52 particles with the Coulomb repulsion 1/r in a periodic 2D cell

52 identical classical particles lie in a periodic cell of area 52, which is a 60° rhombus. They and their images interact by v(r) = 1/r, in a uniform neutralizing background. Enclose e₀, the least value of the energy per particle e.

Bounds, including the one on the difference from the infinite crystal, are rounded outwards (lower ones down, upper ones up) after allowing for numerical error, which can move even a round value. Gaps come from the printed bounds.

The edges are 7.749, 7.749, and the wave exp(2πik·x) with indices (n₁ n₂) has k² = q/45.033, where q = n₁² + n₂² − n₁n₂. Take Ewald's split v = s + w with s = erfc(√π r)/r, and let a hat denote the Fourier transform. Then e = b + ½ Σ s(r) + ½ Σ m ŵ(k). The first sum is over a particle's partners and images, averaged over particles, and the second over k ≠ 0, with m = |Σ exp(2πik·x)|²/2704. The constant is b = [−ŝ(0) − w(0)]/2 = −2. Both sums are nonnegative, so e₀ ≥ −2.0001.

A Bravais lattice fits if its reciprocal basis has integer indices with determinant ±52. The best found are:
basis | q | first three r (partners) | ½ Σ s | ½ Σ m ŵ | e, at most
(2 8) (8 6) | 52, 52 | 1.075 (6), 1.861 (6), 2.149 (6) | 0.0197421053 | 0.0197421053 | −1.960515789
(4 −4) (5 8) | 48, 49 | 1.032 (2), 1.043 (2), 1.164 (2) | 0.02096 | 0.02096 | −1.95808
(1 7) (8 4) | 43, 48 | 0.977 (2), 1.032 (2), 1.324 (2) | 0.0248 | 0.0248 | −1.9504
(5 −2) (6 8) | 39, 52 | 0.931 (2), 1.075 (2), 1.422 (4) | 0.02823 | 0.02823 | −1.9435
None of 304 numerical descents beats the first.

Following Delsarte and Yudin, move a function g(x) = Σ g_k cos(2πk·x)/52 from the first sum to the second. Both stay nonnegative if g lies below s summed over images and g_k ≥ −ŵ(k), and the bound rises by [g₀ − g(0)]/2. Linear programs find g, and Taylor bounds on boxes prove the inequality. Gaps are relative to the 0.0395 between b and the upper bound. Unused waves have g_k = 0, so their ½ Σ m ŵ is dropped, which is listed for the best trial on the same scale. The relaxed (dual) optimum can give an unused wave an impossible m ≤ −0.002, and the first with k² < 5.5 is named.
q up to | waves | lower bound | gap | dropped | violated | seconds
13 | 54 | −1.9965 | 91% | 50% | m(4 4) = −0.37 | 0.2
28 | 108 | −1.9854 | 63% | 50% | m(6 5) = −0.30 | 0.4
49 | 186 | −1.9807 | 51% | 50% | m(9 6) = −0.0024 | 0.2
100 | 366 | −1.960646 | 0.33% | under 0.1% | m(11 9) = −0.14 | 1.1 (second of two passes)
151 | 558 | −1.96052092 | 0.013% | under 0.1% | – | 0.9 (second of two passes)
225 | 822 | −1.960515849 | 0.00015% | under 0.1% | – | 0.4 (second of two passes)
So −1.960515849 ≤ e₀ ≤ −1.960515789. The smallest gaps also reflect the solver's tolerance, which tightens from row to row.

Some waves of the best certificate, with m averaged over those related by symmetry (uncertified; 0 means zero within the solvers' tolerance):
indices | number | q | k | ŵ | ŵ + g_k | m, relaxed | m, trial
(1 1) | 6 | 1 | 0.149 | 4.76 | 4.80 | 0 | 0
(2 1) | 6 | 3 | 0.258 | 2.01 | 2.04 | 0 | 0
(2 2) | 6 | 4 | 0.298 | 1.53 | 1.55 | 0 | 0
(6 3) | 6 | 27 | 0.774 | 0.0675 | 0.0461 | 0 | 0
(6 4) | 12 | 28 | 0.789 | 0.0610 | 0.0397 | 0 | 0
(6 5) | 12 | 31 | 0.830 | 0.0453 | 0.0249 | 0 | 0
(6 6) | 6 | 36 | 0.894 | 0.0280 | 0.0104 | 0 | 0
(7 4) | 12 | 37 | 0.906 | 0.0255 | 0.00879 | 0 | 0
(7 5) | 12 | 39 | 0.931 | 0.0211 | 0.00576 | 0 | 0
(7 6) | 12 | 43 | 0.977 | 0.0146 | 0.0018 | 0 | 0
(8 4) | 6 | 48 | 1.032 | 0.00935 | 6.2×10⁻⁶ | 0 | 0
(7 7) | 6 | 49 | 1.043 | 0.00856 | 9.1×10⁻⁷ | 0 | 0
(8 5) | 12 | 49 | 1.043 | 0.00856 | 7.3×10⁻⁷ | 0 | 0
(8 6) | 12 | 52 | 1.075 | 0.00658 | 0 | 0.50 | 0.50
(8 7) | 12 | 57 | 1.125 | 0.00427 | 5.9×10⁻⁷ | 0 | 0
(9 5) | 12 | 61 | 1.164 | 0.00303 | 6.4×10⁻⁶ | 0 | 0
(9 6) | 12 | 63 | 1.183 | 0.00256 | 0.00030 | 0 | 0
(8 8) | 6 | 64 | 1.192 | 0.00235 | 0.00051 | 0 | 0
(9 7) | 12 | 67 | 1.220 | 0.00183 | 0.00073 | 0 | 0
(9 8) | 12 | 73 | 1.273 | 0.00111 | 0.0012 | 0 | 0

The infinite triangular crystal has e = −1.960515789. The trial matches that, and nothing in this cell is more than 6.0×10⁻⁸ lower.